Temple and Schur bounds for Fe₃Cr as a three-armed star

Site 1 is Cr³⁺ (s = 3/2); sites 2, 3, 4 are Fe³⁺ (s = 5/2). H = Σ J Sᵢ·Sⱼ over 3 bonds (model values, cm⁻¹):
J = 16 on 1–3, 1–4
J = 12 on 1–2
Bound E(S), the lowest energy of total spin S, and find the ground state's spin.

Bounds are rounded outwards (lower ones down, upper ones up), and the squared elements w and the terms of Schur's sum are rounded up. Errors and differences come from the printed numbers.

With S(…) summing spins, H is H₀ = 16 S₁·S(2,3,4) plus V = −4 S₁·S₂. If S(2,4) and S(2,3,4) have spins a and b, H₀ has Kambe's levels ε = −8 b(b+1) + 8 S(S+1) − 30. Also −4 S₁·S₂ ≥ −4×(3/2)×(5/2) = −15.

By Weyl, a sector's nth level is at least its nth ε − 15; ρ is this bound for n = 2. Its first Kambe state has ⟨H⟩ = η ≥ E, where each bond of V adds J × projection factors × the dot product of the groups it joins. V's squared elements w to other states follow from 6j symbols, and only nonzero ones are listed. Temple gives E ≥ η − Σw/(ρ − η) if η < ρ. The Schur complement gives E ≥ L if L < ρ and Σ w/(ε − 15 − L) ≤ η − L.

S = 6, 10 multiplets: (a, b) = (5, 15/2) at ε = −204, (4, 13/2) at −84, (5, 13/2) at −84, (3, 11/2) at 20, …
  η = −204 − 4×(1/3)×(−51/4) = −187, and ρ = −99.
  To (4, 13/2) at −84: w = 4²×12/7 < 27.43
  To (5, 13/2) at −84: w = 4²×4/7 < 9.143
  Temple: E ≥ −187 − 36.573/88 ≥ −187.416.
  Schur: L = −187.414 works, as 27.43/88.414 + 9.143/88.414 ≤ 0.3103 + 0.1035 = 0.4138 ≤ 0.414.

S = 5, 14 multiplets: (a, b) = (4, 13/2) at ε = −180, (5, 13/2) at −180, (3, 11/2) at −76, (4, 11/2) at −76, …
  η = −180 − 4×(4/13)×(−45/4) = −2160/13, between −166.1539 and −166.1538. The lowest ε is degenerate, so Weyl's E ≥ −195 stands.

S = 4, 18 multiplets: (a, b) = (3, 11/2) at ε = −156, (4, 11/2) at −156, (5, 11/2) at −156, (2, 9/2) at −68, …
  η = −156 − 4×(3/11)×(−39/4) = −1599/11, between −145.3637 and −145.3636. The lowest ε is degenerate, so Weyl's E ≥ −171 stands.

Diagonalization certifies −187.33623 ≤ E(6) ≤ −187.33622. Errors from that upper end, relative to η − E ≈ −187 + 187.33622 = 0.33622, with Schur and Ritz keeping the lowest Kambe states exactly:
  Weyl: ≥ −219 (9418%)
  Temple: ≥ −187.416 (24%)
  1 state: ≥ −187.414 (23%), ≤ −187 (100%)
  3 states: ≥ −187.33633 (0.033%), ≤ −187.3347 (0.45%)
  6 states: ≥ −187.33623 (<0.01%), ≤ −187.33621 (<0.01%)

For other spins Weyl gives E(3) ≥ −147 from (2, 9/2), E(2) ≥ −123 from (1, 7/2), E(7) ≥ −107 from (5, 15/2), and no less for the rest. That leaves S = 5 and 6 open. With every sector diagonalized, E(6) ≤ −187.33622 and any other spin has E ≥ −167.9797, so 6 is lowest, by at least 19.35652 cm⁻¹.